Bounds on the lowest ²Bu and ⁴Bu levels of He₂H₂³⁺ (trans chain, R = 1.5 bohr)

Three electrons move in the continuum around fixed nuclei: He(1), H(1), H(2) and He(2) form a chain with bonds R, bond angles of 120° and a dihedral angle of 180°, where R = 1.5. In atomic units Ĥ = h₁ + h₂ + h₃ + 1/r₁₂ + 1/r₁₃ + 1/r₂₃, with h = −∇²/2 − 2/r_He(1) − 1/r_H(1) − 1/r_H(2) − 2/r_He(2). Energies omit the nuclear repulsion, 1/1.5 + 2·2/1.5 + 2·2/2.598 + 4/3.969 ≈ 5.881. The point group is C2h, with He(1) at (1.50, 1.30, 0), H(1) at (0.75, 0, 0), H(2) at (−0.75, 0, 0) and He(2) at (−1.50, −1.30, 0). In each of the sectors ²Bu (transforming like x) and ⁴Bu, the levels are E₀ ≤ E₁ ≤ …, with each multiplet counted once. Enclose E₀.

Bounds are rounded outwards (lower ones and ρ down, upper ones up). Percentage gaps come from the printed numbers.

The simplest bound unites the centres. With the hydrogen-like g_A = −∇²/2 − 6/r_A, h = (1/3)g_He(1) + (1/6)g_H(1) + (1/6)g_H(2) + (1/3)g_He(2), so dropping the repulsion and filling each g's shells gives at least −40.5 for doublets (1s² 2s) and −27 for quartets (1s 2s 2p). The states of h below −1.11 are counted by the eigenvalues above 1 of its Birman–Schwinger kernel. Expanding that in 1540 Sturmians, with a bound on the rest, shows that eigenvalue number 18 is at most 0.965, so there are only 17: 6×ag + 6×bu + 3×au + 2×bg. Gaussian orbitals |i⟩ approximate those, and 3×ag + 4×bu + bg + au more allow for correlation. Bounds on their residuals prove h ≥ Σ eᵢ|i⟩⟨i| − 1.11(1 − P), where P projects on all 26. These are the main ones used below, with their radius about the centre of charge, their mean inverse distance from each kind of centre (which shows where they sit) and their e:

orbital | √⟨r²⟩ | ⟨1/r_He(1)⟩ | ⟨1/r_H(1)⟩ | e
1ag | 1.82 | 0.97 | 0.71 | −3.710
1bu | 2.00 | 1.11 | 0.59 | −3.606
2ag | 1.60 | 0.74 | 0.92 | −2.872
2bu | 1.80 | 0.52 | 0.84 | −2.254
1au | 2.0 | 0.45 | 0.58 | −2.050
3ag | 2.4 | 0.48 | 0.50 | −1.749
1bg | 2.5 | 0.48 | 0.46 | −1.712
4ag | 2.8 | 0.39 | 0.45 | −1.654

Without repulsion a configuration has its bare energy, the sum of its e. Bazley's projection restores part of the repulsion: by Cauchy–Schwarz, 1/r₁₂ is at least the operator that is (Q r₁₂ Q)⁻¹ on a set Q of orbital pairs and 0 elsewhere. One use of it is to split Ĥ into pairs, as half the sum of hᵢ + hⱼ + 2/rᵢⱼ. Each term is then above −6.722 (³Bu) as a triplet and −6.727 (¹Ag) as a singlet. That gives (3/4)(−6.722 − 6.727) ≥ −10.087 for doublets, which have on average 3/2 pairs of each kind, and (3/2)(−6.722) ≥ −10.083 for quartets, whose three pairs are all triplets. With the three projected repulsions kept together, a state with an electron outside P is only known to lie above the other two electrons' bound plus that electron's −1.11. That is a ceiling on the bounds, at −7.026 − 1.11 = −8.136 for doublets and −7.013 − 1.11 = −8.123 for quartets. With all pairs in Q, the sectors with the lowest bounds are:

sector | lowest configuration | bare | configurations | E₀ ≥
²Bu | (1ag)² 1bu | −3.710 − 3.710 − 3.606 = −11.026 | 1606 | −9.509
²Ag | 1ag (1bu)² | −3.710 − 3.606 − 3.606 = −10.922 | 1605 | −9.373
²Au | (1ag)² 1au | −3.710 − 3.710 − 2.050 = −9.470 | 1320 | −8.239
²Bg | 1ag 1bu 1au | −3.710 − 3.606 − 2.050 = −9.366 | 1319 | −8.200
⁴Bu | 1ag 1bu 2ag | −3.710 − 3.606 − 2.872 = −10.188 | 678 | −8.949
⁴Ag | 1ag 1bu 2bu | −3.710 − 3.606 − 2.254 = −9.570 | 690 | −8.382
⁴Bg | 1ag 1bu 1au | −3.710 − 3.606 − 2.050 = −9.366 | 622 | −8.238
⁴Au | 1ag 1bu 1bg | −3.710 − 3.606 − 1.712 = −9.028 | 610 | ceiling

The next bare energies in ²Bu are 1ag 1bu 2ag at −10.188, (1ag)² 2bu at −9.674 and (1bu)² 2bu at −9.466. The next bare energies in ⁴Bu are 1ag 1bu 3ag at −9.065, 1ag 1bu 4ag at −8.970 and 1ag 2ag 2bu at −8.836. With Q limited to pairs of the lowest orbitals (44 s in all), the ceiling and the first two levels' bounds are:

orbitals | ²Bu ceiling | E₀ ≥ | E₁ ≥ | ⁴Bu ceiling | E₀ ≥ | E₁ ≥
2 | −8.149 | −9.900 | −9.618 | −8.137 | −9.900 | −8.838
3 | −8.142 | −9.583 | −9.287 | −8.128 | −9.043 | −8.768
4 | −8.141 | −9.578 | −8.854 | −8.127 | −9.026 | −8.767
6 | −8.140 | −9.570 | −8.766 | −8.126 | −8.985 | −8.766
9 | −8.138 | −9.558 | −8.755 | −8.124 | −8.981 | −8.369
13 | −8.138 | −9.550 | −8.744 | −8.124 | −8.978 | −8.317
17 | −8.138 | −9.545 | −8.737 | −8.124 | −8.972 | ceiling
21 | −8.136 | −9.531 | −8.721 | −8.123 | −8.963 | ceiling
26 | −8.136 | −9.509 | −8.693 | −8.123 | −8.949 | ceiling

For a normalized ψ of K symmetrized correlated Gaussians, λ = ⟨Ĥ⟩ is an upper bound and r = (Ĥ − λ)ψ is the residual. If λ < ρ ≤ E₁, then (Ĥ − E₀)(Ĥ − ρ) ≥ 0, which gives Temple's E₀ ≥ λ − ‖r‖²/(ρ − λ). Even with half its kinetic energy, h is certified to stay above −6.9. So with T the electrons' kinetic energy and any s > 0, Ĥ + c ≥ (T + s)/2 for c = 20.7 + s/2. Dividing the product by Ĥ + c discounts the residual's short wavelengths, and gives the weighted bound E₀ ≥ λ − μ(ρ + c)/(ρ − λ) for a certified μ ≥ 2⟨r|(T + s)⁻¹|r⟩. Both norms are rounded up far enough to cover the rounding of λ.

²Bu has ρ = −8.693, s = 5 and c = 23.2:

K | λ | ‖r‖² | μ | Temple's bound | weighted bound | seconds
2 | −9.031 | 10.1 | 0.460 | −39.0 | −28.775 | 0.2
4 | −9.251 | 8.58 | 0.231 | −24.7 | −15.257 | 0.4
8 | −9.361 | 7.39 | 0.121 | −20.5 | −11.989 | 1
16 | −9.415 | 5.26 | 0.0541 | −16.71 | −10.503 | 2.0
32 | −9.438 | 3.31 | 0.0193 | −13.89 | −9.814 | 5.4
64 | −9.446 | 1.97 | 0.00659 | −12.07 | −9.573 | 20
128 | −9.4490 | 1.06 | 0.00154 | −10.86 | −9.4786 | 77

In the last row ρ − λ = 0.7560, so the weighted bound subtracts 0.00154·14.507/0.7560 ≤ 0.0296.

⁴Bu has ρ = −8.123, s = 5 and c = 23.2:

K | λ | ‖r‖² | μ | Temple's bound | weighted bound | seconds
2 | −8.721 | 9.77 | 0.247 | −25.1 | −14.949 | 0.2
4 | −8.839 | 6.44 | 0.111 | −17.84 | −11.177 | 0.4
8 | −8.886 | 4.93 | 0.0546 | −15.35 | −9.965 | 1
16 | −8.915 | 3.15 | 0.0230 | −12.90 | −9.353 | 2.4
32 | −8.926 | 1.95 | 0.00766 | −11.36 | −9.070 | 7.4
64 | −8.9292 | 1.24 | 0.00202 | −10.47 | −8.9670 | 27
128 | −8.93004 | 0.650 | 0.000490 | −9.736 | −8.93920 | 85

In the last row ρ − λ = 0.80704, so the weighted bound subtracts 0.000490·15.077/0.80704 ≤ 0.00916.

Here are the lower bounds together. In brackets is each one's gap to the best upper bound, relative to the ionization energy (the ion's ground energy, from a separate trial function, less this level's upper bound: −7.023 + 9.449 = 2.426 for ²Bu) and the mean electron repulsion (1.229 for ⁴Bu).

method | ²Bu | ⁴Bu
united centres | −40.5 (1280%) | −27 (1470%)
bare | −11.026 (65%) | −10.188 (102%)
pairs | −10.087 (26%) | −10.083 (94%)
Bazley, 26 orbitals | −9.509 (2.5%) | −8.949 (1.5%)
Temple | −10.86 (58%) | −9.736 (66%)
weighted | −9.4786 (1.2%) | −8.93920 (0.75%)
E₀ ∈ | [−9.4786, −9.4490] | [−8.93920, −8.93004]

⁴Bu − ²Bu is in [0.50980, 0.54856], and the first row whose bound on ⁴Bu proves that order is "Bazley, 26 orbitals". Adding at least 5.880 for the centres puts ²Bu above −3.599, at least 1.248 above separated ground-state He + He⁺ + H⁺ + H⁺ (at most −(2 − 5/16)² − 2 ≤ −4.847, by a screened 1s² trial function). Adding at least 5.880 for the centres puts ⁴Bu above −3.060, at least 1.440 above separated ground-state He⁺ + He⁺ + H + H⁺ (−2 − 2 − 1/2 = −4.5). The lowest doublet is ²Bu, as the same methods give ²Ag ≥ −9.373, ²Au ≥ −8.239 and ²Bg ≥ −8.200. The lowest quartet is ⁴Bu, as the same methods give ⁴Ag ≥ −8.382, ⁴Bg ≥ −8.238 and at least −8.123 in every other sector. The last trial functions have these means, which are not bounds (Σ runs over the electrons or their pairs, and equivalent centres are averaged):

state | kinetic energy | r₁₂ | Σ1/rᵢⱼ | Σ1/r_He(1) | Σ1/r_H(1)
²Bu | 4.651 | 2.82 | 1.450 | 2.874 | 2.027
⁴Bu | 5.360 | 2.89 | 1.229 | 2.805 | 2.150